Building the Kantorovich potential of six electrons on 11 sites of a honeycomb lattice

A finite lattice model has six electrons, at most one per site. Along two unit vectors at 60°, the sites are A (4,0), B (5,0), C (0,1), D (2,1), E (3,1), F (5,1), G (0,2), H (1,2), J (3,2), K (4,2), L (4,3):

         A B
  C   D E   F
   G H   J K
            L

The softened Coulomb pair energy 180/(r + 2) is rounded to w = 60, 48, 45, 39, 36, 33, 32, 30, 28, 27, 26, 25 at squared distances r² = 1, 3, 4, 7, 9, 12, 13, 16, 19, 21, 25, 28. The mean occupations are ρ = A 0.8, B 0.5, C 0.9, D 0.5, E 0.4, F 0.3, G 0.4, H 0.3, J 0.4, K 0.6, L 0.9. A plan is a mixture of configurations (lists of occupied sites) with these means, and V is the least mean repulsion of any plan. No quantum state with these occupations has less.

The pair energies are
   B  C  D  E  F  G  H  J  K  L
A 60 32 48 60 48 33 39 48 45 36
B    27 39 48 60 28 33 45 48 39
C       45 36 26 60 48 32 27 25
D          60 36 48 60 48 39 33
E             45 39 48 60 48 39
F                27 32 48 60 48
G                   60 36 30 27
H                      45 36 32
J                         60 48
K                            60

Given any potential u on the sites, call a configuration's repulsion minus its sum of u its net energy. If c is the lowest of the 462 net energies, averaging gives V ≥ c + Σ u_i ρ_i. Start from the Hartree potential Σ_{j≠i} w_ij ρ_j, rounded: u = A 225, B 232, C 174, D 243, E 266, F 247, G 217, H 242, J 259, K 242, L 193. The lowest is BEFGHJ, with c = 654 − 232 − 266 − 247 − 217 − 242 − 259 = −809, so V ≥ −809 + 1336.5 = 527.5.

If every lowest configuration has at most k electrons in a set S, but ρ(S) > k, raising u on S by δ gains δ(ρ(S) − k), until a fuller configuration ties. Each step scans many sets for an S with a large gain. It lists the configurations that are lowest, then one that ties with them soonest and its present net energy.
1. S = ACL has ρ = 2.6 but gets none from BEFGHJ. AEFGHL has 2 there, at 613 − 225 − 266 − 247 − 217 − 242 − 193 = −777, so δ = 32/2 = 16. Now u = (241, 232, 190, 243, 266, 247, 217, 242, 259, 242, 209), c = −809, V ≥ 569.1.
2. S = ABCGKL has ρ = 4.1 but gets at most 3 from AEFGHL, BEFGHJ. ABGHKL has 5 there, at 606 − 241 − 232 − 217 − 242 − 242 − 209 = −777, so δ = 32/2 = 16. Now u = (257, 248, 206, 243, 266, 247, 233, 242, 259, 258, 225), c = −857, V ≥ 586.7.
3. S = ACD has ρ = 2.2 but gets at most 1 from ABGHKL, AEFGHL, BEGHKL. ACEFGL has 2 there, at 581 − 257 − 206 − 266 − 247 − 233 − 225 = −853, so δ = 4. Now u = (261, 248, 210, 247, 266, 247, 233, 242, 259, 258, 225), c = −861, V ≥ 591.5.
4. S = CDJKL has ρ = 3.3 but gets at most 3 from ABGHKL, ACEFGL, ACFGJL, AEFGHL. ACDFJL has 4 there, at 601 − 261 − 210 − 247 − 247 − 259 − 225 = −848, so δ = 13. Now u = (261, 248, 223, 260, 266, 247, 233, 242, 272, 271, 238), c = −900, V ≥ 595.4.
5. S = AEH has ρ = 1.5 but gets 1 from ACDFJL, ACFGJL. ABCHKL has 2 there, at 587 − 261 − 248 − 223 − 242 − 271 − 238 = −896, so δ = 4. Now u = (265, 248, 223, 260, 270, 247, 233, 246, 272, 271, 238), c = −904, V ≥ 597.4.
6. S = ABCDEFGH has ρ = 4.1 but gets 4 from ABCHKL, ACDFJL, ACFGJL, ACFHJL. ACDFGK has 5 there, at 604 − 265 − 223 − 260 − 247 − 233 − 271 = −895, so δ = 9. Now u = (274, 257, 232, 269, 279, 256, 242, 255, 272, 271, 238), c = −940, V ≥ 598.3.
7. S = BDE has ρ = 1.4 but gets at most 1 from ABCHKL, ACDFGK, ACDFJL, ACEFGL, ACEFHL, ACFGJL, ACFHJL. ABCDKL has 2 there, at 603 − 274 − 257 − 232 − 269 − 271 − 238 = −938, so δ = 2. Now u = (274, 259, 232, 271, 281, 256, 242, 255, 272, 271, 238), c = −942, V ≥ 599.1.
8. S = AEJK has ρ = 2.2 but gets 2 from ABCDKL, ABCHKL, ABDGKL, ACDFGK, ACDFJL, ACEFGL, ACEFHL, BCEGKL, BCEHKL. ACEGKL has 3 there, at 597 − 274 − 232 − 281 − 242 − 271 − 238 = −941, so δ = 1. Now u = (275, 259, 232, 271, 282, 256, 242, 255, 273, 272, 238), c = −944, V ≥ 599.3.
9. S = ABCDEGHJ has ρ = 4.2 but gets 4 from ABCDKL, ABCHKL, ABDGKL, ACDFGK, ACDFJL, ACEFGL, ACEFHL, ACEGKL, BCEGKL, BCEHKL. ABCDJL has 5 there, at 605 − 275 − 259 − 232 − 271 − 273 − 238 = −943, so δ = 1. Now u = (276, 260, 233, 272, 283, 256, 243, 256, 274, 272, 238), c = −948, V ≥ 599.5.

The lowest configurations can now be mixed into ρ, and such a plan attains the bound:
probability | configuration | repulsion | sum of u
0.2 | ACDFJL | 601 | 1549
0.2 | ACEGKL | 597 | 1545
0.2 | BCEHKL | 594 | 1542
0.1 | ABCDJL | 605 | 1553
0.1 | ABCHJL | 589 | 1537
0.1 | ABDGKL | 613 | 1561
0.1 | ACDFGK | 604 | 1552
Hence V = 0.2·601 + 0.2·597 + 0.2·594 + 0.1·605 + 0.1·589 + 0.1·613 + 0.1·604 = 599.5, which is 68.23 below the mean field, Σ_{i<j} w_ij ρ_i ρ_j = 667.73. Relative to that 68.23, the gap was 106% initially, 19% after step 2, 3.1% after step 5, 0.59% after step 7 and 0.29% after step 8.